Boundary terms in a cluster bound for the pair-hopping model on a chain with four-rings and four sites per cell at n = 3/4

Spin-½ electrons move on an infinite one-dimensional lattice with sites A, B, C and D in each cell. Each cell's bonds, with the far end's cell offset in brackets, are of four types:
  α: A–C
  β: A–D, B–C
  γ: B–D
  δ: B–B(1), D–D(1)
Coordination numbers are 2 for A and C, and 4 for B and D.

  H = Σ_bonds [−t T_ij − W P_ij] + Σ_sites U d_i,

with T_ij = Σ_σ (c†_iσ c_jσ + h.c.), n_i = n_i↑ + n_i↓, d_i = n_i↑ n_i↓ and P_ij = c†_i↑ c†_i↓ c_j↓ c_j↑ + h.c. Here t = 1, W = 0.5 and U = −2. There are n = 3/4 electrons per site, or 3 per cell, and e is the ground-state energy per site.

Take the cluster B0 A1 B1 C1 D1 B2, with sites numbered 1 to 6 in that order. Sites are named by position, so B1 is site B of cell 1. Which equalities between the means of equivalent operators raise its lower bound on e most, once the weights of H's own terms are optimized?

Bounds are rounded outwards (lower ones down, upper ones up). Gaps and percentages come from the printed numbers.

Averaging a ground state over the lattice's symmetries keeps its energy and gives equivalent terms equal means. The equivalent sites are A ~ C and B ~ D. So if a cluster operator h has the same total coefficient, for each type of term, as one cell of H − μ Σ n_i, then 4e − 3μ = ⟨h⟩, which is at least the lowest level λ of h over all sectors of particle number and Sᶻ. Each bound has its own best μ, and a cluster's means refer to a mixture of the lowest states of h with the right density. The cluster has the bonds α 24, β 25 34, γ 35, δ 13 36. Equal weights give
  h = −(T_13 + T_24 + T_25 + T_34 + T_35 + T_36) − 2(d_2 + d_4) − (d_1 + d_3 + d_5 + d_6) − 0.5(P_13 + P_24 + P_25 + P_34 + P_35 + P_36) − μ[(n_2 + n_4) + 0.5(n_1 + n_3 + n_5 + n_6)],
and e ≥ −2.1693 at μ ≈ −1.08. The largest sector has 400 states. Some of the means that should agree are (uncertified)
  d_2 0.382, d_4 0.183;
  d_1 0.171, d_3 0.339, d_5 0.206;
  T_25 1.196, T_34 0.569;
  P_25 0.454, P_34 0.186;
  n_2 1.049, n_4 0.552;
  n_1 0.549, n_3 1.051, n_5 0.647.
The optimized weights, at μ = −1.46, round to
  h = −T_24 − 0.51 T_25 − 1.49 T_34 − T_35 − 2(T_13 + T_36)/2 − 0.5 P_24 + 0.14 P_25 − 1.14 P_34 − 0.5 P_35 − (P_13 + P_36)/2 − 2.06 d_2 − 1.94 d_4 + 0.2(d_1 + d_6)/2 − 4.47 d_3 + 0.27 d_5 + 1.4 n_2 + 1.52 n_4 − 0.04(n_1 + n_6)/2 + 3.16 n_3 − 0.2 n_5.
With 0, 1, 2, … electrons the lowest levels are about 0.00, −1.15, −3.18, −3.38, −3.685, −3.684, −3.687, −3.61, −3.56, −2.23, −1.82, 1.84, 3.68. The proved minimum gives e ≥ [−3.6873 − 1.46 × 3]/4 ≥ −2.0169. A separate certificate, not shown, has less rounded coefficients, and its own minimum over all particle numbers gives −2.0164.

Upper bounds come from trial states. Uncorrelated sites, filled at random so as to minimize just the on-site terms, have energy −0.75. A BCS state (on-site pair amplitudes up to 0.31) gives e ≤ −1.8029. Matrix-product states of bond dimension 16, 40 and 100 give e ≤ −1.7534, −1.8331 and −1.8594. A gap is the distance from a lower bound to −1.8594, relative to the energy −0.75 + 1.8594 = 1.1094 gained over the uncorrelated sites.

If operators F and G are equivalent in the lattice, a multiple of F − G may be added to h, and the best one forces ⟨F⟩ = ⟨G⟩. Below, operators are averaged over the permutations generated by (1 6). We write X_ij = Σ_σ (c†_iσ c_jσ + h.c.) n_i,−σ, Y_ij = Σ_σ (c†_iσ c_jσ + h.c.)(n_i,−σ − n_j,−σ)² and R_kij = c†_k↑ c†_k↓ (c_i↓ c_j↑ + c_j↓ c_i↑) + h.c. For the five types of operator whose means disagree most, among simple ones on up to three orbitals, imposing just the most violated relation gives
  T_45 − T_23, with mean 0.427: e ≥ −2.0030;
  Y_45 − Y_23, with mean 0.305: e ≥ −2.0042;
  n_2 T_45 − n_4 T_23, with mean 0.301: e ≥ −2.0071;
  n_3 T_45 − n_5 T_23, with mean 0.272: e ≥ −2.0100;
  n_2 T_34 − n_4 T_25, with mean 0.186: e ≥ −2.0100.
Each step below makes such trials and keeps the best, reoptimizing all coefficients. An arrow is a translation, and ~ another symmetry.
step | F | G | their sites | ⟨F⟩, ⟨G⟩ before | both after | lower bound | its rise as a share of the starting gap
1 | T_45 | T_23 | C1 D1 ~ A1 B1 | 0.658, 0.231 | 0.392 | −2.0030 | 8.5%
2 | X_32 | X_54 | B1 A1 ~ D1 C1 | 0.131, 0.055 | 0.117 | −1.9980 | 3.2%
3 | R_524 | R_324 | D1 A1 C1 ~ B1 A1 C1 | 0.200, 0.164 | 0.175 | −1.9971 | 0.6%
4 | R_425 | R_234 | C1 A1 D1 ~ A1 B1 C1 | 0.216, 0.183 | 0.194 | −1.9967 | 0.3%
5 | X_31 | X_13 | B1 B0 ~ B0 B1 | 0.371, 0.353 | 0.366 | −1.9957 | 0.6%
6 | X_15 | X_51 | B0 D1 ~ D1 B0 | 0.018, −0.013 | 0.005 | −1.9952 | 0.3%
7 | n_5 T_24 | n_3 T_24 | D1 A1 C1 ~ B1 A1 C1 | 0.704, 0.678 | 0.684 | −1.9950 | 0.1%
8 | Y_25 | Y_34 | A1 D1 ~ B1 C1 | 0.569, 0.548 | 0.554 | −1.9947 | 0.2%
9 | n_4 T_23 | n_2 T_45 | C1 A1 B1 ~ A1 C1 D1 | 0.084, 0.060 | 0.075 | −1.9943 | 0.3%
10 | n_5 d_1 | n_1 d_5 | D1 B0 ~ B0 D1 | 0.141, 0.129 | 0.132 | −1.9941 | 0.1%
11 | R_325 | R_534 | B1 A1 D1 ~ D1 B1 C1 | 0.116, 0.095 | 0.107 | −1.9938 | 0.2%
12 | n_3 T_45 | n_5 T_23 | B1 C1 D1 ~ D1 A1 B1 | 0.158, 0.146 | 0.153 | −1.9938 | 0%

Optimizing the weights of H's terms imposes 8 relations and gives −2.0164. Whole families, with S_i the spin at i and S_ij = ½ c†_i σ c_j + h.c. (σ being the Pauli matrices), add to that:
family | more relations | lower bound | share of that gap closed
+ S_k·S_ij | 6 | −2.0007 | 10%
+ Y_ij | 2 | −2.0030 | 8.5%
+ T_ij | 1 | −2.0030 | 8.5%
+ R_kij | 6 | −2.0031 | 8.5%
+ X_ij | 8 | −2.0038 | 8.0%
+ n_k T_ij | 6 | −2.0050 | 7.3%
+ S_i·S_j | 2 | −2.0057 | 6.8%
+ P_ij | 1 | −2.0065 | 6.3%
+ d_k T_ij | 6 | −2.0071 | 5.9%
+ n_k S_i·S_j | 6 | −2.0088 | 4.8%
+ n_i d_j | 8 | −2.0138 | 1.7%
+ d_k S_i·S_j | 6 | −2.0143 | 1.3%
+ n_i n_j | 2 | −2.0146 | 1.1%
+ n_k n_i n_j | 2 | −2.0158 | 0.4%
+ d_i d_j | 2 | −2.0159 | 0.3%
+ the families on up to two orbitals together | 26 | −1.9942 | 14%
+ the families on up to three orbitals together | 64 | −1.9923 | 15%
The first eight families' largest mismatches at the optimized weights are S_3·S_24 −0.025 against S_5·S_24 −0.095; Y_45 0.423 against Y_23 0.118; T_45 0.658 against T_23 0.231; R_425 0.267 against R_234 0.108; X_45 0.216 against X_23 0.054; n_2 T_45 0.233 against n_4 T_23 −0.068; S_2·S_3 −0.005 against S_4·S_5 −0.042; P_45 0.238 against P_23 0.135.
The last row took 2 s from a warm start, and the twelve chosen relations reach 94% of its gain over their starting point.

The gap 0.1329 of the best bound splits among the terms of H by the difference of their uncertified means:
term | coefficient per site | mean in the bound | in the best trial state | part of the gap
d_i on A and C | −1 | 0.260 | 0.240 | 0.020
d_i on B and D | −1 | 0.210 | 0.269 | −0.059
T_ij on α bonds | −0.25 | 1.174 | 0.951 | 0.056
P_ij on α bonds | −0.125 | 0.456 | 0.393 | 0.008
T_ij on β bonds | −0.5 | 0.772 | 0.851 | −0.040
P_ij on β bonds | −0.25 | 0.253 | 0.339 | −0.022
T_ij on γ bonds | −0.25 | 0.657 | 0.507 | 0.038
P_ij on γ bonds | −0.125 | 0.194 | 0.235 | −0.005
T_ij on δ bonds | −0.5 | 0.931 | 0.672 | 0.130
P_ij on δ bonds | −0.25 | 0.272 | 0.244 | 0.007

Result: −1.9923 ≤ e ≤ −1.8594, a gap of 12%. The lower bound comes from adding the families on up to three orbitals together, by a separate certificate that is not shown. The best mean-field energy found, −1.8029, is too high by 0.0565 to 0.1894.